Classical spins with off-diagonal, Dzyaloshinskii–Moriya and single-ion terms on the fcc lattice, with J₁, Γ₁, D₁ and A

The infinite fcc lattice consists of the integer points (x, y, z) with x + y + z even, with metric R² = x² + y² + z². Each site has a classical unit vector S in three dimensions, and each pair of class 1 has the energy J₁ S·S′ − Γ₁ n_αn_β(S_αS′_β + S_βS′_α) + D₁ n·(S×S′). For the separation (x, y, z) from S to S′, n is the shortest integer vector along it, and α, β are the axes on which n is not zero. Each site adds A S_z².

class | R² | example | pairs per site
1 | 2 | (0,0,0) to (1,1,0) | 6

Bound the ground-state energy per site, E₀, for (J₁, Γ₁, D₁, A) = (−1, −2, 1, 2), (−5, 1, −3, −2), (−5, −4, −1, 1) and (−5, −5, −5, −1).

Decimal bounds, including those on singular values, are rounded outwards (lower ones down, upper ones up). Gaps come from the printed bounds.

The Luttinger–Tisza method relaxes |S| = 1 on every site to ⟨|S|²⟩ = 1 on average. The energy is then a quadratic form in Fourier modes, so E₀ ≥ min λ(k), where λ is the lowest eigenvalue of Λ = ½ Σ M e^(ik·r), summed over the separations r, with M the matrix of a bond S·MS′ (and twice the single-ion matrix at r = 0). Here k·r = ux + vy + wz. The nonzero upper entries are
Λ(x,x) = Λ(y,y) = 2J₁(cos u cos v + cos u cos w + cos v cos w)
Λ(x,y) = 2Γ₁ sin u sin v + 2D₁(i cos u sin w + i cos v sin w)
Λ(x,z) = 2Γ₁ sin u sin w − 2D₁(i cos u sin v + i sin v cos w)
Λ(y,z) = 2Γ₁ sin v sin w + 2D₁(i sin u cos v + i sin u cos w)
Λ(z,z) = 2J₁(cos u cos v + cos u cos w + cos v cos w) + A

Symmetric points of the zone, with some exact eigenvalues, are:
k₁ = (0°, 0°, 0°): 6J₁ (×2), 6J₁ + A
k₂ = (180°, 0°, 0°): −2J₁ (×2), A − 2J₁
k₃ = (0°, 0°, 180°): −2J₁ (×2), A − 2J₁
k₄ = (180°, 0°, 90°): −2J₁ (×2), A − 2J₁
k₅ = (90°, 90°, 90°): −2Γ₁, and two more

For (−1, −2, 1, 2), the largest singular value of M is at most 3.450 in class 1, and the single-ion term is at least 0, so term by term E₀ ≥ −6·3.450 ≥ −20.70.
In floating point, λ = −6, 2, 2, 2, −7.4031 at the symmetric points. The least found is −7.6569, at k = (0°, 0°, 45°). A grid of N steps along each reciprocal period misses at most B(2π/N)²/8, where B sums bounds on Λ's second derivatives in those phases. With B = 33, the grids N = 8, 64, 8192 (refined only where needed, in interval arithmetic) each have the least λ = −7.65685, and so prove E₀ ≥ −10.3, −7.697, −7.6569, in 0.3 s.
Coplanar spins at azimuth k·r on the site at r, with k = (0°, 0°, −45°), all at polar angle 90° (as whenever none is given), turning right-handedly about (0,0,1) and averaged over a common phase, have energies per site, coupling by coupling, of (−4.8284, 0, −2.8284, 0) and E ≤ −7.6568. So −7.6569 ≤ E₀ ≤ −7.6568. Relative to the size of the upper bound, the gaps were 170% (terms) and 0.0013% (Luttinger–Tisza, all from the grid and rounding).

For (−5, 1, −3, −2), the largest singular value of M is at most 6.685 in class 1, and the single-ion term is at least −2, so term by term E₀ ≥ −6·6.685 − 2 ≥ −42.11.
Here λ = −32, 8, 8, 8, −3.4641 at the symmetric points. The least found is −34.4666, at k = (22°, 22°, 0°). With B = 87, the grids N = 8, 64, 8192 have the least λ = −34.0033, −34.4648, −34.46656, and so prove E₀ ≥ −40.8, −34.57, −34.4666, in 1 s. The eigenvector there is elliptical, with axis ratio 0.87.
Coplanar spins, optimized in the 8-site cell with periods (1,0,1), (0,1,1), (5,5,−6) (directions not listed), have energies (−25.5963, −0.2883, −7.2988, −0.7972) and E ≤ −33.9806. Coplanar spins with k = (22.3°, 22.3°, 0°), turning right-handedly about (1,1,0) and averaged over a common phase, have energies (−27.06432, −0.14399, −6.19878, −1) and E ≤ −34.4070. So −34.4666 ≤ E₀ ≤ −34.4070. The gaps were 22% (terms) and 0.17% (Luttinger–Tisza).

For (−5, −4, −1, 1), the largest singular value of M is at most 9.1415 in class 1, and the single-ion term is at least 0, so term by term E₀ ≥ −6·9.1415 ≥ −54.85.
Here λ = −30, 10, 10, 10, −15.6758 at the symmetric points. The least found is −30.3961, at k = (0°, 0°, 11.3°). With B = 81, the grids N = 8, 64, 8192 have the least λ = −30, −30.3961, −30.39608, and so prove E₀ ≥ −36.3, −30.494, −30.3961, in 0.2 s.
Parallel spins along (0,−1,0) have energies (−30, 0, 0, 0) and E = −30. Coplanar spins with k = (0°, 0°, 11.3°), turning right-handedly about (0,0,1) and averaged over a common phase, have energies (−29.61229, 0, −0.78378, 0) and E ≤ −30.3960. So −30.3961 ≤ E₀ ≤ −30.3960. The gaps were 80% (terms) and 0.00033% (Luttinger–Tisza, all from the grid and rounding).

For (−5, −5, −5, −1), the largest singular value of M is at most 12.808 in class 1, and the single-ion term is at least −1, so term by term E₀ ≥ −6·12.808 − 1 ≥ −77.85.
Here λ = −31, 9, 9, 9, −20.3408 at the symmetric points. The least found is −38.7931, at k = (45°, 0°, 0°). With B = 135, the grids N = 8, 64, 8192 each have the least λ = −38.7931, and so prove E₀ ≥ −49.3, −38.96, −38.7932, in 0.4 s.
Coplanar spins, optimized in the 8-site cell with periods (1,1,0), (1,−1,0), (0,0,8) (directions not listed), have energies (−24.1421, 0, −14.1421, 0) and E ≤ −38.2842. Coplanar spins with k = (45°, 0°, 0°), turning right-handedly about (1,0,0) and averaged over a common phase, have energies (−24.1421, 0, −14.1421, −1/2) and E ≤ −38.7842. So −38.7932 ≤ E₀ ≤ −38.7842. The gaps were 101% (terms) and 0.023% (Luttinger–Tisza).